Moment hierarchy for the spin-1/2 XY model on the hyperhoneycomb lattice, J = (0.3, 1)

Spins 1/2 with Pauli matrices X, Y, Z sit on the infinite hyperhoneycomb lattice (the three-coordinated net (10,3)-b). Its 3D cell has four sites (A1 to A4), and A2(0,1,0) is A2 shifted by (0,1,0) cells. Each cell's six bonds form two symmetry classes:
class 1, J₁ = 0.3: A1–A4, A2–A3 (making dimers)
class 2, J₂ = 1: A1–A2, A1–A2(0,1,0), A3–A4(0,0,−1), A3–A4(1,0,−1) (making chains)
H = Σ J (XᵢXⱼ + YᵢYⱼ) counts each bond once. Bound the ground-state energy per site, e.

Bounds and proved ranges are rounded outwards (lower ends down, upper ends up). Gaps and percentages come from the printed numbers.

Let t₁, t₂ be the means of ⟨XX + YY⟩ over each class. Then e = 0.15 t₁ + t₂. Averaged over spin rotations about z, a bond has ⟨XX⟩ = ⟨YY⟩ = t/2. Squares give a first bound. Products are symmetrized, so that anticommuting strings cancel, and a string outside H is bounded by ±1.
Call A1 site 0 and A4, A2, A2(0,1,0) sites 1 to 3, with T₁ = X₀X₁+Y₀Y₁ and T₂ = X₀X₂+X₀X₃+Y₀Y₂+Y₀Y₃. For V = 3.8 + 0.3 T₁ + T₂,
  0 ≤ V² = 14.44 + 2.28 T₁ + 7.6 T₂ + 0.09 T₁² + 0.6 T₁T₂ + T₂².
On average T₁ = t₁, T₂ = 2t₂, T₁² ≤ 4, T₁T₂ ≤ 4 and T₂² ≤ 12, so 2.28 t₁ + 15.2 t₂ ≥ −29.2.
Multiplying by 5/76 gives e ≥ −1.9211.

Any state bounds e from above. These repeat a unit along the given cell vectors, perhaps with commuting or disjoint gates on top, so that interval arithmetic can evaluate them on the infinite lattice.
optimized unit | repeated by | e ≤
four unentangled spins | (1,0,0) (0,1,0) (0,0,1) | −1.15 + 10⁻⁶
four spins with 6 commuting gates exp(−iθSᶻSᶻ), one a bond, in local axes | (1,0,0) (0,1,0) (0,0,1) | −1.3260
two 10-site clusters | (2,1,−1) (2,−1,0) (1,2,0) | −1.3282
two 10-site clusters joined by three 4-site gates | (2,1,−1) (2,−1,0) (1,2,0) | −1.3504

The matrix ⟨P†Q⟩ over any list of operators is positive semidefinite in every state. A ground state averaged over symmetries keeps its energy, so entries can be equated under translations and 16 point operations, and many vanish or coincide by spin symmetries and time reversal. Optimizing over the remaining entries, or moments, is a semidefinite program, whose dual certificate is verified in interval arithmetic. The list is centred on A1, with 1 included, and reach is the sum of an operator's sites' distances from the centre, in bonds. For example, with A1, A4, A2, A2(0,1,0) as sites 0 to 3, the matrix's real part includes
P \ Q | X₀ | X₁ | X₂ | iZ₀Y₂ | iZ₀Y₃
X₀ | 1 | (1/2)t₁ | (1/2)t₂ | (1/2)t₂ | (1/2)t₂
X₁ | (1/2)t₁ | 1 | ⟨X₁X₂⟩ | 0 | 0
X₂ | (1/2)t₂ | ⟨X₁X₂⟩ | 1 | −⟨Z₀Z₂⟩ | 0
iZ₀Y₂ | (1/2)t₂ | 0 | −⟨Z₀Z₂⟩ | 1 | ⟨Y₂Y₃⟩
iZ₀Y₃ | (1/2)t₂ | 0 | 0 | ⟨Y₂Y₃⟩ | 1

rung | operators added (how many) | moments | e ≥ | relative gap to −1.3504 | uncertified t₁, t₂ | seconds
1 | X, Y, Z to reach 1 (12); H's own bond strings to reach 1 (6) | 8 | −1.6264 | 20% | −1.41, −1.41 | <0.1
2 | X, Y, Z to reach 5 (252); H's own bond strings to reach 5 (42) | 322 | −1.6264 | 20% | −1.41, −1.41 | 0.3
3 | other Pauli strings on bonds to reach 3 (63) | 407 | −1.4220 | 5.3% | −0.80, −1.30 | 0.4
4 | products of spins two steps apart to reach 2 (81) | 620 | −1.4067 | 4.2% | −0.83, −1.28 | 0.8
5 | three-spin products to reach 2 (81) | 1259 | −1.4010 | 3.7% | −0.81, −1.28 | 1
6 | X, Y, Z to reach 7 (651); H's own bond strings to reach 7 (90); other Pauli strings on bonds to reach 7 (315); products of spins two steps apart to reach 4 (216); three-spin products to reach 5 (324) | 6626 | −1.3810 | 2.3% | −0.79, −1.26 | 100
Three-spin products live on connected triples.

Starting from rung 5's −1.4010, each group of operators is either dropped or extended by one shell, and the extensions' gains were used to choose rung 6:
operators | e ≥ if dropped | next reach (how many) | moments | e ≥ if extended
X, Y, Z | −1.4368 | 6 (420) | 1934 | −1.3966
H's own bond strings | −1.4015 | 7 (90) | 1487 | −1.4004
other Pauli strings on bonds | −1.4230 | 5 (147) | 1591 | −1.3948
products of spins two steps apart | −1.4091 | 4 (216) | 1925 | −1.3964
three-spin products | −1.4067 | 3 (243) | 1630 | −1.3967
Dropping X, Y, Z costs most, 0.0358 or 71% of that rung's gap. Of the extensions that were run, that of other Pauli strings on bonds gains most, 0.0062 or 12% of that rung's gap.

Rung 6 raises the −1.9211 worked out above to −1.3810, with a separate certificate that isn't printed. So −1.3810 ≤ e ≤ −1.3504, which is 0.2004 to 0.2310 below the unentangled state's −1.15. Quantum Monte Carlo on 1024 sites at temperature 1/10 gives an uncertified −1.3590 ± 0.0005, 72% of the way from the lower bound to the upper. Minimizing and maximizing a mean under rung 5 and e ≤ −1.3504 bounds it too.
symmetry-averaged mean | rung 6, uncertified | best trial state | proved range
t₁ | −0.790 | −0.685 | −1.146 to −0.288
t₂ | −1.262 | −1.248 | −1.308 to −1.178
XX on A1–A3 (2 steps) | 0.353 | not run | 0.057 to 0.487
XX on A1–A1(0,1,0) (2 steps) | 0.433 | not run | 0.295 to 0.541
XX on A1–A4(1,0,0) (3 steps) | −0.351 | not run | −0.513 to 0.007
XX on A1–A4(0,0,−1) (3 steps) | −0.343 | not run | −0.503 to 0.070
XX on A1–A1(1,0,0) (4 steps) | 0.359 | not run | not run

At other values of J₁, rung 5 and a state with commuting gates, its repeating unit and angles chosen afresh for each row, give these bounds, beside the rung's uncertified means:
J₁ | e ≥ | e ≤ | relative gap | t₁ | t₂ | XX on A1–A3
−0.3 | −1.4010 | −1.3260 | 5.7% | 0.81 | −1.28 | −0.35
−0.1 | −1.3290 | −1.2446 | 6.8% | 0.60 | −1.30 | −0.26
0.1 | −1.3290 | −1.2446 | 6.8% | −0.60 | −1.30 | 0.26
0.5 | −1.4880 | −1.4155 | 5.1% | −0.93 | −1.26 | 0.39
0.7 | −1.5862 | −1.5128 | 4.9% | −1.03 | −1.22 | 0.42
1.1 | −1.8111 | −1.7289 | 4.8% | −1.21 | −1.15 | 0.44